Proving Temple's hypothesis for ¹Σg⁺, ³Σu⁺ and ¹Σu⁺ in H₆⁴⁺ (line, R = 1.25 bohr)

Two electrons move in the continuum around fixed nuclei: H(1), H(2), H(3), H(4), H(5) and H(6) lie on a line in that order, with spacing R, where R = 1.25. In atomic units Ĥ = h₁ + h₂ + 1/r₁₂, with h = −∇²/2 − 1/r_H(1) − 1/r_H(2) − 1/r_H(3) − 1/r_H(4) − 1/r_H(5) − 1/r_H(6). Energies omit the nuclear repulsion, 5·1/1.25 + 4·1/2.5 + 3·1/3.75 + 2·1/5 + 1/6.25 = 6.96. The point group is D∞h, of whose rotations about the z axis only multiples of 45° are used to sort the states. In each of the sectors ¹Σg⁺ (totally symmetric), ³Σu⁺ (transforming like z) and ¹Σu⁺, the levels are E₀ ≤ E₁ ≤ …, with each multiplet counted once. How much repulsion must a bound on E₁ keep for Temple's inequality to bound E₀?

Bounds are rounded outwards (lower ones and ρ down, upper ones up). Gaps and widths come from the printed numbers, and the gaps are rounded up.

For a normalized ψ of K symmetrized correlated Gaussians, λ = ⟨Ĥ⟩ is an upper bound and r = (Ĥ − λ)ψ is the residual. If λ < ρ ≤ E₁, then (Ĥ − E₀)(Ĥ − ρ) ≥ 0, which gives Temple's E₀ ≥ λ − ‖r‖²/(ρ − λ). Even with half its kinetic energy, h is certified to stay above −4.2. So with T the electrons' kinetic energy and any s > 0, Ĥ + c ≥ (T + s)/2 for c = 8.4 + s/2. Dividing the product by Ĥ + c discounts the residual's short wavelengths, and gives the weighted bound E₀ ≥ λ − μ(ρ + c)/(ρ − λ) for a certified μ ≥ 2⟨r|(T + s)⁻¹|r⟩. Both norms are rounded up far enough to cover the rounding of λ.

The states of h below −1.16 are counted by the eigenvalues above 1 of its Birman–Schwinger kernel. Expanding that in 1224 Sturmians, with a bound on the rest, shows that eigenvalue number 16 is at most 0.981, so there are only 15: 4×σg + 3×σu + 2×πu + πg + δg. Gaussian orbitals |i⟩ approximate those, and 2×πu + 3×σu + 2×σg + πg + δg more allow for correlation. Bounds on their residuals prove h ≥ Σ eᵢ|i⟩⟨i| − 1.16(1 − P), where P projects on all 28. These are the main ones used below, with their radius about the centre of charge, their mean inverse distance from each kind of centre (which shows where they sit) and their e:

orbital | √⟨r²⟩ | ⟨1/r_H(1)⟩ | ⟨1/r_H(2)⟩ | ⟨1/r_H(3)⟩ | e
1σg | 1.43 | 0.36 | 0.65 | 1.03 | −3.1846
1σu | 2.10 | 0.49 | 0.80 | 0.67 | −2.8124
2σg | 2.51 | 0.60 | 0.66 | 0.60 | −2.3906
2σu | 2.84 | 0.63 | 0.51 | 0.60 | −1.9245
3σg | 2.9 | 0.29 | 0.41 | 0.44 | −1.5060
4σg | 3.3 | 0.52 | 0.50 | 0.49 | −1.4386
3σu | 3.6 | 0.32 | 0.38 | 0.33 | −1.2344

Without repulsion a configuration has its bare energy, the sum of its e. A state with an electron outside P is only known to lie above −3.1846 − 1.16 = −4.3446, a ceiling on every bound from these orbitals. Bazley's projection restores part of the repulsion: by Cauchy–Schwarz, 1/r₁₂ is at least the operator that is (Q r₁₂ Q)⁻¹ on a set Q of configurations and 0 elsewhere, so that replacement lowers every level. A bound is set either by an eigenvalue of the matrix inside Q or by something left outside. Q starts from the lowest two configurations. Each later step adds the lowest one outside if that holds the bound down, and otherwise the one that gains most at that step. The first few give a certificate: with their bare energies D on a diagonal and a rounded matrix M ≥ Q r₁₂ Q, completing squares in D + M⁻¹ − x leaves as many negative ones as there are eigenvalues below x. That is done with the exact M⁻¹ and shown rounded, without terms under 0.0005, and rounding M and x can leave it a little below the table's row for the same configurations. The conclusions use each table's last row, and not these short certificates. Each table also shows how far below λ the two bounds on E₀ fall with that ρ, rounded up.

¹Σg⁺ has 6·7/2 (σg⊗σg) + 6·7/2 (σu⊗σu) + 4·5/2 (πu⊗πu) + 2·3/2 (πg⊗πg) + 2·3/2 (δg⊗δg) = 58 configurations. With K = 256 (130 s), λ = −5.7482317, ‖r‖² = 0.0278, s = 1, c = 8.9 and μ = 5.87×10⁻⁶.

added to Q | its bare energy | ρ set by | ρ | ρ − λ | Temple gap | weighted gap
nothing |  | (1σu)² | −5.625 | 0.1232317 | 0.226 | 0.0001561
(1σg)² | −3.1846 − 3.1846 = −6.3692 | (1σu)² | −5.625 | 0.1232317 | 0.226 | 0.0001561
(1σu)² | −2.8124 − 2.8124 = −5.6248 | 1σg 2σg | −5.576 | 0.1722317 | 0.162 | 0.0001133
1σg 2σg | −3.1846 − 2.3906 = −5.5752 | Q's matrix | −5.243 | 0.5052317 | 0.0551 | 0.0000425
1σu 2σu | −2.8124 − 1.9245 = −4.7369 | Q's matrix | −5.222 | 0.5262317 | 0.0529 | 0.0000411
(2σg)² | −2.3906 − 2.3906 = −4.7812 | Q's matrix | −5.210 | 0.5382317 | 0.0517 | 0.0000403
2σg 4σg | −2.3906 − 1.4386 = −3.8292 | Q's matrix | −5.206 | 0.5422317 | 0.0513 | 0.0000400
all 58 |  | Q's matrix | −5.176 | 0.5722317 | 0.0486 | 0.0000383

Dropping the repulsion already gives ρ > λ. For the first three, with x = −5.243:

rows of M | rows of M⁻¹, to four decimals | diagonal of D + M⁻¹ − x
1.809  −0.549  0.536 | 0.6114  0.0971  −0.0982 | −0.5148
−0.549  2.599  −0.848 | 0.0971  0.4481  0.1313 | 0.0663
0.536  −0.848  2.498 | −0.0982  0.1313  0.4660 | 0.1338

The quadratic form is about −0.515(v₁ − 0.189v₂ + 0.191v₃)² + 0.153(v₃ + 0.739v₂)² + 0.0012v₂². Outside Q nothing is below (2σg)² at −4.7812, so E₁ ≥ −5.243.

³Σu⁺ has 6·6 (σg⊗σu) + 4·2 (πu⊗πg) = 44 configurations. With K = 256 (120 s), λ = −5.6129499, ‖r‖² = 0.0233, s = 2, c = 9.4 and μ = 4.18×10⁻⁶.

added to Q | its bare energy | ρ set by | ρ | ρ − λ | Temple gap | weighted gap
nothing |  | 1σu 2σg | −5.203 | 0.4099499 | 0.0569 | 0.0000428
1σg 1σu | −3.1846 − 2.8124 = −5.9970 | 1σu 2σg | −5.203 | 0.4099499 | 0.0569 | 0.0000428
1σu 2σg | −2.8124 − 2.3906 = −5.2030 | 1σg 2σu | −5.110 | 0.5029499 | 0.0464 | 0.0000357
1σg 2σu | −3.1846 − 1.9245 = −5.1091 | Q's matrix | −4.899 | 0.7139499 | 0.0327 | 0.0000264
2σg 2σu | −2.3906 − 1.9245 = −4.3151 | Q's matrix | −4.877 | 0.7359499 | 0.0317 | 0.0000257
1σu 4σg | −2.8124 − 1.4386 = −4.2510 | Q's matrix | −4.872 | 0.7409499 | 0.0315 | 0.0000256
2σu 4σg | −1.9245 − 1.4386 = −3.3631 | Q's matrix | −4.868 | 0.7449499 | 0.0313 | 0.0000255
all 44 |  | Q's matrix | −4.860 | 0.7529499 | 0.0310 | 0.0000253

Dropping the repulsion already gives ρ > λ. For the first three, with x = −4.9:

rows of M | rows of M⁻¹, to four decimals | diagonal of D + M⁻¹ − x
2.85  −0.84  0.46 | 0.3827  0.0828  −0.0458 | −0.7143
−0.84  3.60  −0.51 | 0.0828  0.3027  0.0398 | −0.0003
0.46  −0.51  2.92 | −0.0458  0.0398  0.3566 | 0.1475

The quadratic form is about −0.714(v₁ − 0.116v₂ + 0.064v₃)² + 0.150(v₃ + 0.229v₂)² + 0.0014v₂². Outside Q nothing is below 1σg 3σu at −4.4190, so E₁ ≥ −4.9, against the table's −4.899.

¹Σu⁺ has 6·6 (σg⊗σu) + 4·2 (πu⊗πg) = 44 configurations. With K = 256 (110 s), λ = −5.3463088, ‖r‖² = 0.0292, s = 2, c = 9.4 and μ = 8.06×10⁻⁶.

added to Q | its bare energy | ρ set by | ρ | ρ − λ | Temple gap | weighted gap
nothing |  | 1σu 2σg | −5.203 | 0.1433088 | 0.204 | 0.0002361
1σg 1σu | −3.1846 − 2.8124 = −5.9970 | 1σu 2σg | −5.203 | 0.1433088 | 0.204 | 0.0002361
1σu 2σg | −2.8124 − 2.3906 = −5.2030 | 1σg 2σu | −5.110 | 0.2363088 | 0.124 | 0.0001464
1σg 2σu | −3.1846 − 1.9245 = −5.1091 | Q's matrix | −4.781 | 0.5653088 | 0.0517 | 0.0000659
1σu 4σg | −2.8124 − 1.4386 = −4.2510 | Q's matrix | −4.763 | 0.5833088 | 0.0501 | 0.0000641
1σu 3σg | −2.8124 − 1.5060 = −4.3184 | Q's matrix | −4.758 | 0.5883088 | 0.0497 | 0.0000636
2σg 2σu | −2.3906 − 1.9245 = −4.3151 | Q's matrix | −4.753 | 0.5933088 | 0.0493 | 0.0000632
all 44 |  | Q's matrix | −4.723 | 0.6233088 | 0.0469 | 0.0000605

Dropping the repulsion already gives ρ > λ. For the first three, with x = −4.782:

rows of M | rows of M⁻¹, to four decimals | diagonal of D + M⁻¹ − x
1.747  −0.363  0.610 | 0.6276  0.0663  −0.1185 | −0.5874
−0.363  2.133  −0.729 | 0.0663  0.5212  0.1203 | 0.1002
0.610  −0.729  2.823 | −0.1185  0.1203  0.4109 | 0.0838

The quadratic form is about −0.587(v₁ − 0.113v₂ + 0.202v₃)² + 0.108(v₂ + 0.993v₃)² + 0.0016v₃². Outside Q nothing is below 1σg 3σu at −4.4190, so E₁ ≥ −4.782, against the table's −4.781.

Below, E₀ is enclosed by λ and the smallest gap. Separate Ritz calculations bound E₁ from above. The width of E₀'s enclosure is given relative to the ionization energy (the ion's ground energy, from a separate trial function, less this level's upper bound: −3.183 + 5.748 = 2.565 for ¹Σg⁺, −3.183 + 5.612 = 2.429 for ³Σu⁺, −3.183 + 5.346 = 2.163 for ¹Σu⁺).

sector | leading configurations of E₀ → E₁ (uncertified) | E₀ | width | E₁ | E₁ − E₀
¹Σg⁺ | (1σg)² (86%) → (1σu)² (54%) | [−5.7482700, −5.7482317] | 0.0015% | [−5.176, −5.153] | [0.572, 0.596]
³Σu⁺ | 1σg 1σu (97%) → 1σu 2σg (91%) | [−5.6129752, −5.6129499] | 0.0010% | [−4.86, −4.851] | [0.752, 0.762]
¹Σu⁺ | 1σg 1σu (88%) → 1σu 2σg (45%) | [−5.3463693, −5.3463088] | 0.0028% | [−4.723, −4.688] | [0.623, 0.659]

The lowest triplet is ³Σu⁺, as the same methods give ³Σg⁺ ≥ −5.1787, ³Πu ≥ −4.6153, ³Πg ≥ −4.3815 and at least −4.3446 in every other sector.